LiHe⁴⁺ at a bond length of 2, lowest δ state: a lower bound from the local energy, built term by term

An electron moves around two fixed nuclei on the z axis: A, of charge 3, at z = −1, and B, of charge 2, at z = 1. Its distances are a from A and b from B. E is the lowest level with angular momentum 2 about the z axis. In atomic units, without the constant Coulomb energy between A and B,
  H = −∇²/2 + V, with V = −3/a − 2/b.
A large variational calculation gives E ≈ −1.166903 (computed), and the continuum for this symmetry starts at 0. The task is to prove a lower bound without a basis set.

The configurations are |a − b| ≤ 2 ≤ a + b. Let c = (a² + b² − 4)/(2ab), the cosine of the angle between the directions to A and B. The lowest state is unique and has no nodes beyond those that its symmetry forces, so it is χ times a function of a and b, where χ = (x + iy)². As ∇²χ = 0, ∇²(χf) = χΔf, where Δf = ∇²f + 2∇χ·∇f/χ. Then
  |∇a|² = 1, |∇b|² = 1, ∇a·∇b = c, Δa = 6/a, Δb = 6/b.

The local energy of φ = χ exp(−S) is
  W = Hφ/φ = V + ΔS/2 − |∇S|²/2.
For any state ψ of this form, integration by parts gives ⟨ψ|H − W|ψ⟩ = ∫|∇ψ − ψ∇φ/φ|²/2 ≥ 0, so E ≥ inf W (Barta's inequality). Here S must be finite inside the region. It may have cusps, but no kink across a surface, which would add a delta function to W. W is concave in the coefficients of S, so optimizing them is a convex problem with one constraint for each configuration, and only a few constraints are active. Adding a multiple of f to S changes W at the rate Δf/2 − ∇S·∇f. It can raise the best bound by at most its coefficient times the sum of these rates, weighted by the active constraints' Lagrange multipliers. Limits are for ε → 0⁺. Where W diverges, the constraint is that its leading coefficient is not negative, and the rates are those of that coefficient. The rates use the printed coefficients. Multipliers and optimized values are only computed. The multipliers add up to 1, apart from those where W diverges, and negligible ones are left out. “Proved” means that W ≥ the bound, with its denominators cleared, was verified rigorously for all configurations by Bernstein subdivision. Proved bounds are rounded down, and the gaps and their percentages come from the bounds and E as printed.

Start with S = αa + βb, for which
  W = 3(α − 1)/a + (3β − 2)/b − α²/2 − β²/2 − αβc.
With β = 0.667 and α = 1, E ≥ −1.39 is proved, which leaves a gap of 0.22 to the computed E.
At the optimum, the active constraints are:
  (1) a = 5, b = 7 (on the axis, on the side of A): W = −α²/2 − αβ − β²/2 + 3α/5 + 3β/7 − 31/35, multiplier 1
  (2) a = 2 + ε, b = ε (at B): εW → 3β − 2, multiplier 0.41
  (3) a = ε, b = 2 + ε (at A): εW → 3α − 3, multiplier 0.36
Constraint (1) lies on a = b − 2, where
  W = (3β − 2)/b − (α + β)²/2 + 3(α − 1)/(b − 2).

Each new term comes from a scan of simple ones, with constants sized from the variational wave function. Every candidate in turn is added, with all the coefficients roughly optimized, and one is picked by how much of the gap it closes, with a penalty for a long Δf. The other candidates shown are sampled afterwards, favouring those that gain, but leaving out any that beat it or nearly tie. Pairs of the candidates shown are tried too, though some may be skipped. A pair is kept only if it looks clearly better than those tried that include the term picked and have no tiny coefficient. The search also tries dropping a term that it added earlier, or changing any constant in it. These tries are reported only when they are adopted.

Round 1. About 55 candidates are tried for a term γf, including these:
  f = (a − b)², Δf = 28 − 12a/b − 12b/a − 4c.
  f = ln(7 + a − b), Δf = 6/(a(7 + a − b)) − 6/(b(7 + a − b)) + 2(c − 1)/(7 + a − b)².
  f = a/(a + b), Δf = 6/(a(a + b)) − 2(4 + c)/(a + b)² − 6a/(b(a + b)²) + 4a(1 + c)/(a + b)³.
  f = b/(3 + a), Δf = 6/(b(3 + a)) − 6b/(a(3 + a)²) − 2c/(3 + a)² + 2b/(3 + a)³.
  f = ab/(2 + a + b), Δf = −2(4 − 7a² + 2ab − 7b² − 3a³ − 3b³)/(ab(2 + a + b)²).
  f = ab/(a + b), Δf = −2(4ab − 3a⁴ − 3a³b − 3ab³ − 3b⁴)/(ab(a + b)³).
One more from the sample is left out, because its weighted sum of rates is unreliable.
With all the coefficients optimized again:
  f | rates at (1), (2), (3) | weighted sum | best γ | bound
  (a − b)² | −0.69, −12, −12 | −9.9 | −0.042 | −1.182
  ln(7 + a − b) | 0.034, −0.33, 0.6 | 0.11 | 4.8 | −1.191
  a/(a + b) | −0.011, −1.5, 1.5 | −0.086 | no gain (meaning under about 1% of what is left to gain)
  b/(3 + a) | −0.040, 0.6, −0.67 | −0.035 | −1.5 | −1.367
  ab/(2 + a + b) | −0.56, 1.5, 1.5 | 0.60 | 0.96 | −1.216
  ab/(a + b) | −0.58, 3, 3 | 1.7 | 0.92 | −1.211
Keep (a − b)², so that S = αa + βb + γ(a − b)².
With γ = −0.043, β = 0.54 and α = 0.904, E ≥ −1.1821 is proved, which leaves a gap of 0.015.
At the optimum, the active constraints are:
  (1) a = 2.21, b = 2.74 (on the side of A): multiplier 0.9
  (2) a = 3.5, b = 1.5 (on the axis, on the side of B): W = −α²/2 − αβ − β²/2 + 6α/7 + 2β − 32γ/7 − 46/21, multiplier 0.1
Constraint (2) lies on a = 2 + b, where
  W = (3β − 12γ − 2)/b − (α + β)²/2 + 3(α + 4γ − 1)/(2 + b).

Round 2. About 50 candidates are tried for a term δf, including these:
  f = (a − b)²/(0.5 + (a − b)²), Δf = 4(4 − 31a² + 62ab − 31b² − 6a⁴ + 24a³b − 36a²b² + 24ab³ − 6b⁴)/(ab(1 + 2a² − 4ab + 2b²)³).
  f = 1/(a + b), Δf = −6/(a(a + b)²) − 6/(b(a + b)²) + 4(1 + c)/(a + b)³.
  f = 1/(a² + b²), Δf = −4(8 + 3a² + 3b²)/(a² + b²)³.
  f = ln(50 + a² + b²), Δf = 4(354 + 5a² + 5b²)/(50 + a² + b²)².
  f = ln(30 + ab), Δf = −5(24 − 42a² − 42b² − a³b − ab³)/(ab(30 + ab)²).
With all the coefficients optimized again:
  f | rates at (1), (2) | weighted sum | best δ | bound
  (a − b)²/(0.5 + (a − b)²) | −0.33, −0.11 | −0.31 | −0.00095 | −1.1816
  1/(a + b) | 0.028, 0.033 | 0.029 | 0.21 | −1.1759
  1/(a² + b²) | 0.031, 0.035 | 0.031 | 0.085 | −1.1792
  ln(50 + a² + b²) | 0.021, −0.019 | 0.017 | 0.72 | −1.1706
  ln(30 + ab) | 0.013, 0.049 | 0.017 | 0.71 | −1.1717
Keep ln(50 + a² + b²), so that S = αa + βb + γ(a − b)² + δ ln(50 + a² + b²).
With δ = 0.7, γ = −0.048, β = 0.4861 and α = 0.844, E ≥ −1.1708 is proved, which leaves a gap of 0.0039.
At the optimum, the active constraints are:
  (1) a = 3.3, b = 3.7 (on the side of A): multiplier 0.5
  (2) a = 1.71, b = 2.28 (on the side of A): multiplier 0.46
  (3) a = 2.7, b = 0.7 (on the axis, on the side of B): multiplier 0.04

Round 3. About 45 candidates are tried for a term ηf, including these:
  f = ln(1 + b), Δf = 6/(b(1 + b)) − 1/(1 + b)².
  f = ln(4 − a + b), Δf = −6/(a(4 − a + b)) + 6/(b(4 − a + b)) + 2(c − 1)/(4 − a + b)².
  f = ln(10 + a²), Δf = 14/(10 + a²) − 4a²/(10 + a²)².
One more from the sample is left out, because its weighted sum of rates is unreliable.
With all the coefficients optimized again:
  f | rates at (1), (2), (3) | weighted sum | best η | bound
  ln(1 + b) | −0.13, 0.055, 1.5 | 0.020 | 0.024 | −1.1705
  ln(4 − a + b) | −0.015, −0.072, 1.6 | 0.023 | 0.27 | −1.1689
  ln(10 + a²) | −0.15, 0.19, −0.085 | 0.009 | 0.048 | −1.1705
Keep ln(4 − a + b), so that S = αa + βb + γ(a − b)² + δ ln(50 + a² + b²) + η ln(4 − a + b).
With η = 0.3, δ = 0.72, γ = −0.0374, β = 0.407 and α = 0.9178, E ≥ −1.16897 is proved, which leaves a gap of 0.0021.
At the optimum, the active constraints are:
  (1) a = 3.5, b = 3.6 (on the side of A): multiplier 0.5
  (2) a = 1.49, b = 2.44 (on the side of A): multiplier 0.3
  (3) a = 2.38, b = 1.53 (on the side of B): multiplier 0.2

Round 4. About 40 candidates are tried for a term ζf, including these:
  f = ln(2.5 + a − b), Δf = 6/(a(2.5 + a − b)) − 6/(b(2.5 + a − b)) + 2(c − 1)/(2.5 + a − b)².
  f = ln(1 + a), Δf = 6/(a(1 + a)) − 1/(1 + a)².
  f = a²/(3 + a), Δf = 14/(3 + a) − 10a/(3 + a)² + 2a²/(3 + a)³.
  f = ln(a² + b²), Δf = 4(4 + 5a² + 5b²)/(a² + b²)².
  f = (a − b)²/(2 + (a − b)²), Δf = 4(8 − 26a² + 52ab − 26b² − 3a⁴ + 12a³b − 18a²b² + 12ab³ − 3b⁴)/(ab(2 + a² − 2ab + b²)³).
  f = ln(a + b), Δf = 6/(a(a + b)) + 6/(b(a + b)) − 2(1 + c)/(a + b)².
With all the coefficients optimized again:
  f | rates at (1), (2), (3) | weighted sum | best ζ | bound
  ln(2.5 + a − b) | −0.042, 0.19, −0.28 | −0.02 | −0.0075 | −1.16876
  ln(1 + a) | −0.140, 0.235, −0.0111 | −0.0017 | no gain
  a²/(3 + a) | −0.375, 0.535, 0.134 | −0.0002 | no gain
  ln(a² + b²) | −0.35, 0.29, 0.29 | −0.03 | −0.030 | −1.16813
  (a − b)²/(2 + (a − b)²) | 0.16, −0.31, −0.38 | −0.089 | −0.0028 | −1.16869
  ln(a + b) | −0.177, 0.154, 0.159 | −0.011 | −0.090 | −1.16793
Keep ln(a + b), so that S = αa + βb + γ(a − b)² + δ ln(50 + a² + b²) + η ln(4 − a + b) + ζ ln(a + b).
With ζ = −0.09, η = 0.28, δ = 0.36, γ = −0.0348, β = 0.458 and α = 0.9591, E ≥ −1.16797 is proved, which leaves a gap of 0.0011.
At the optimum, the active constraints are:
  (1) a = 2.88, b = 3.47 (on the side of A): multiplier 0.503
  (2) a = 1.36, b = 2.35 (on the side of A): multiplier 0.19
  (3) a = 3.42, b = 2.88 (on the side of B): multiplier 0.16
  (4) a = 2.28, b = 1.46 (on the side of B): multiplier 0.14
  (5) a = 1.45, b = 0.55 (between A and B, on the side of B): multiplier 0.007

Round 5. About 40 candidates are tried for a term κf, including these:
  f = a/(3 + b), Δf = 6/(a(3 + b)) − 6a/(b(3 + b)²) − 2c/(3 + b)² + 2a/(3 + b)³.
  f = ln(2.5 + a − b).
  f = (a − b)⁶, Δf = 36(a − b)⁵/a − 36(a − b)⁵/b + 60(1 − c)(a − b)⁴.
  f = 1/(a + b).
With all the coefficients optimized again:
  f | rates at (1), (2), (3), (4), (5) | weighted sum | best κ | bound
  a/(3 + b) | −0.0299, 0.163, −0.0610, −0.0751, −0.0154 | −0.0045 | no gain
  ln(2.5 + a − b) | −0.00090, 0.25, −0.091, −0.30, −1.3 | −0.019 | −0.0058 | −1.16783
  (a − b)⁶ | 0.62, 9.7, 0.42, 4.9, 26 | 3.1 | 0.000031 | −1.16784
  1/(a + b) | 0.0324, −0.0361, 0.0325, −0.0318, −1.88 | −0.0030 | −0.17 | −1.16755
Keep 1/(a + b), so that S = αa + βb + γ(a − b)² + δ ln(50 + a² + b²) + η ln(4 − a + b) + ζ ln(a + b) + κ/(a + b).
With κ = −0.17, ζ = −0.25, η = 0.27, δ = −0.003, γ = −0.032, β = 0.5148 and α = 1.011, E ≥ −1.16757 is proved, which leaves a gap of 0.00067.
At the optimum, the active constraints are:
  (1) a = 3.48, b = 2.72 (on the side of B): multiplier 0.658
  (2) a = 1.27, b = 2.11 (on the side of A): multiplier 0.27
  (3) a = 2.66, b = 3.51 (on the side of A): multiplier 0.07
  (4) a = 1/ε, b = 1/ε + 2 (far away, on the axis, on the side of A): W → −α²/2 − αβ − β²/2, multiplier 0.002

Round 6. The term ln(50 + a² + b²) now adds little, as the others alone can reach −1.16756.
Drop it, so that S = αa + βb + γ(a − b)² + η ln(4 − a + b) + ζ ln(a + b) + κ/(a + b).
With κ = −0.17, ζ = −0.249, η = 0.27, γ = −0.032, β = 0.5144 and α = 1.01054, E ≥ −1.16758 is proved, which leaves a gap of 0.00068.
At the optimum, the active constraints are:
  (1) a = 3.5, b = 2.74 (on the side of B): multiplier 0.67
  (2) a = 1.28, b = 2.12 (on the side of A): multiplier 0.28
  (3) a = 2.7, b = 3.54 (on the side of A): multiplier 0.05

Round 7. About 35 candidates are tried for a term δf, including these:
  f = a²/(3 + a).
  f = a²/(10 + a), Δf = 14/(10 + a) − 10a/(10 + a)² + 2a²/(10 + a)³.
  f = (a − b)⁶.
  f = (a − b)⁴, Δf = 24(a − b)³/a − 24(a − b)³/b + 24(1 − c)(a − b)².
  f = 1/(a² + b²).
With all the coefficients optimized again:
  f | rates at (1), (2), (3) | weighted sum | best δ | bound
  a²/(3 + a) | −0.35, 0.73, −0.14 | −0.037 | no gain
  a²/(10 + a) | −0.18, 0.33, −0.050 | −0.031 | no gain
  (a − b)⁶ | 1.4, 7.5, 2.1 | 3.1 | 0.000044 | −1.16743
  (a − b)⁴ | 0.75, 3.6, 1.0 | 1.6 | 0.00028 | −1.16715
  1/(a² + b²) | 0.025, −0.058, 0.025 | 0.0018 | 0.015 | −1.16754
Keep (a − b)⁴, so that S = αa + βb + γ(a − b)² + η ln(4 − a + b) + ζ ln(a + b) + κ/(a + b) + δ(a − b)⁴.
With δ = 0.00028, κ = −0.17, ζ = −0.2497, η = 0.24, γ = −0.03288, β = 0.52165 and α = 1.0031, E ≥ −1.16716 is proved, which leaves a gap of 0.00026.

In all, S = 1.0031a + 0.52165b − 0.03288(a − b)² + 0.24 ln(4 − a + b) − 0.2497 ln(a + b) − 0.17/(a + b) + 0.00028(a − b)⁴
gives E ≥ −1.16716. The gap is 0.12% of the first one, and 0.022% of the binding energy. Optimized, all the terms give −1.16715, and leaving out one that was added earlier would give:
  without (a − b)²: −1.1725
  without ln(4 − a + b): −1.16885
  without ln(a + b): −1.1738
  without 1/(a + b): −1.1697